Delsarte–Yudin and Cohn–Woo three-point bounds for 21 particles on the sphere S⁴ with the Riesz repulsion 1/r⁶

N = 21 classical particles lie on the unit sphere in ℝ⁵, and r is the chord between two. The energy E sums 1/r⁶ over all 210 pairs, and E₀ is its minimum.

Bounds are rounded outwards (lower ones down, upper ones up). The percentages that pairs and triples leave or close come from the printed bounds.

With t = x·y = 1 − r²/2, a pair has f(t) = 1/(2 − 2t)³. The zonal polynomials of S⁴ are P₁ = t, P₂ = (5t² − 1)/4, P₃ = (7t³ − 3t)/4, P₄ = (21t⁴ − 14t² + 1)/8, P₅ = (33t⁵ − 30t³ + 5t)/8, … By the addition theorem, each structure factor S_k = 1 + (2/21) Σ_pairs P_k(t) is a sum of squares. For h = Σ c_k P_k,
E = 220.5 c₀ − 10.5 h(1) + Σ_pairs (f − h) + 10.5 Σ_(k≥1) c_k S_k,
so E₀ ≥ 220.5 c₀ − 10.5 h(1) if h ≤ f and c₁, c₂, … ≥ 0.

Where should h touch f? The uniform moments are ⟨t^j⟩ = 0, 1/5, 0, 3/35, 0, … If S₁ to S_m vanished, a particle's 20 partners would have Σ t^j = 21⟨t^j⟩ − 1 = −1, 16/5, −1, 4/5, −1, … up to j = m. Rule m, the Gauss or Radau quadrature for these sums, puts w partners at each root t of a polynomial. As f's derivatives are nonnegative, its Hermite interpolant there is an h ≤ f. Each has c_k ≥ 0, and proves E₀ ≥ 10.5 Σ w f. The last column is the rule's own 1 + Σ w P_(m+1)(t), which no real configuration can make negative. All entries are calculated from the unrounded t and w.
m | polynomial | t (w) | f(t) | lower bound | S_(m+1)
1 | 20t + 1 | −1/20 (20) | 0.1080 | 22.6 | −3.9
2 | (t + 1)(95t − 11) | −1 (2.97), 0.116 (17.03) | 0.01563, 0.1808 | 32.8 | −3.4
3 | 75t² + 20t − 11 | −0.539 (7.95), 0.272 (12.05) | 0.03430, 0.3242 | 43.901 | −0.17
4 | (t + 1)(77t² + 18t − 11) | −1 (0.18), −0.513 (8.03), 0.279 (11.8) | 0.01563, 0.03613, 0.3331 | 44.344 | 2.3
At m = 5, 7t³ + 70t² + 17t − 10 has a root outside (−1, 1). Rule 4 has S₆ = 2.2, S₇ = −0.37, S₈ = 0.77, S₉ = 1.2, S₁₀ = 1.3. Imposing S_k ≥ 0 up to k = 18 gives 44.419.

For an explicit h of degree 4, round the nodes to −1, −0.51, −0.51, 0.28, 0.28 (doubled where h is tangent). Calculated unrounded and shown to 5 decimals, f's divided differences are
order 0: 0.01563, 0.03631, 0.03631, 0.3349, 0.3349
order 1: 0.04221, 0.07213, 0.37796, 1.39541
order 2: 0.06107, 0.38713, 1.2879
order 3: 0.25473, 1.14022
order 4: 0.69179
h = 0.01563 + 0.04221(t + 1) + 0.06107(t + 1)(t + 0.51) + 0.25473(t + 1)(t + 0.51)² + 0.69179(t + 1)(t + 0.51)²(t − 0.28)
= 0.10485 + 0.39249t + 1.06991t² + 1.45844t³ + 0.69179t⁴
= 0.37813 + 1.01753 P₁ + 1.22488 P₂ + 0.83339 P₃ + 0.26354 P₄.
Here f − h = (t + 1)(t + 0.51)²(t − 0.28)² f⁽⁵⁾(ξ)/120 ≥ 0, h(1) = 3.7175 and E₀ ≥ 44.34.

Could real particles follow rule 4? Call its shells A, B, C. The polynomials ℓ_a = Σ ℓ_ak P_k that are 1 on shell a and 0 on the others are 0.0917 + 0.375 P₁ + 1.2833 P₂, 0.2041 − 1.8699 P₁ − 2.074 P₂, 0.7042 + 1.4949 P₁ + 0.7907 P₂. Sums of their products would be uniform averages, so a pair in shell c, at t, would carry 21 Σ ℓ_ak ℓ_bk P_k(t)/n_k − ℓ_a(1)δ_bc − ℓ_b(1)δ_ac triangles with the other sides a and b, where n_k = 1, 5, 14 counts harmonics. The table uses the unrounded t and ℓ, and takes each triangle on one of its sides.
ab on c | Gram determinant | count
AA on A | −4 | −1.444
AB on A | −2.288 | 3.085
AC on A | −0.52 | −2.467
BB on A | −1.051 | −7.358
BC on A | −0.055 | 12.299
CC on A | −0.311 | 1.966
BB on B | −0.057 | 1.334
BC on B | 0.543 | 5.853
CC on B | 0.502 | 5.677
CC on C | 0.81 | 6.907
The count is negative for AA on A, AC on A and BB on A. The count is positive, although a negative determinant forbids the triangle, for AB on A, BC on A, CC on A and BB on B.

For three distinct particles x, y, z let u = x·y, v = x·z, p = y·z − uv and q = (1 − u²)(1 − v²). The zonal polynomials of the azimuths about x become Q₀ = 1, Q₁ = p, Q₂ = (4p² − q)/3, Q₃ = 2p³ − pq, Q₄ = (16p⁴ − 12p²q + q²)/5, Q₅ = (16p⁵ − 16p³q + 3pq²)/3, … Averaged over triples, M_k[i, j] = 19⟨u^i v^j Q_k⟩ + ⟨u^(i+j) (1 − u²)^k⟩ is positive semidefinite, by the same addition theorem, and the Gram determinant requires q ≥ p². A semidefinite program adds this up to total degree D, and interval arithmetic verifies its bound.
D | moments | nearest shells t (w) with w > 0.06, uncertified | lower bound | seconds
8 | 40 | −0.73 (1.2), −0.48 (7.1), 0.26 (5), 0.3 (6.7) | 44.536 | 0.5
10 | 66 | −0.75 (0.5), −0.54 (6.5), −0.24 (1.5), 0.28 (11.4), 0.45 (0.1) | 44.703 | 0.99
12 | 101 | …, −0.54 (5.2), −0.38 (2.1), 0.04 (0.9), 0.29 (10.9), 0.39 (0.2) | 44.7726 | 1.3
14 | 146 | …, −0.61 (3.1), −0.46 (4.4), −0.15 (0.6), 0.17 (1.6), 0.3 (10) | 44.8098 | 7.8
16 | 203 | …, −0.51 (5), −0.25 (1.3), −0.03 (0.2), 0.26 (6.5), 0.32 (4.9) | 44.8319 | 42

The best of 1000 numerical descents has, numerically, 2 kinds of site (15 + 6). Its pairs lie at t = −0.632 (×30), −1/2 (×45), −1/5 (×15), 1/4 (×60), 0.316 (×60), where f = 0.02873, 0.03704, 0.07234, 0.2963, 0.3910 (at the unrounded t). Its verified energy gives 44.8319 ≤ E₀ ≤ 44.8515. Pairs alone leave 0.96% of the upper bound. Triples close 27.1% of that at D = 8, 65.7% at D = 10, 81.8% at D = 12, 90.4% at D = 14 and 95.5% at D = 16, leaving 0.044%.

At D = 10 the gain over pairs (uncertified) falls to 75% without M₀, 22% without M₁, 51% without M₂ and 42% without M₃. It stays above 95% without any one of q ≥ p², M₄ and M₅. At D = 16, S₁ to S₈ are 0, 0, 0.00038, 0.022, 2.4, 1.7, 0.13, 0.64 in the relaxed optimum (where 0 means under 10⁻⁴) and 0, 0, 6.7×10⁻⁵, 0.018, 2.5, 1.7, 0.14, 0.69 in the trial. On the trial, the certificate's slack comes from M₂ (41%), M₃ (38%), penalized triangles (16%) and smaller terms (5%). No pair's slack can exceed the gap, so interval bounds on it show that a ground state has every r ≥ 0.79.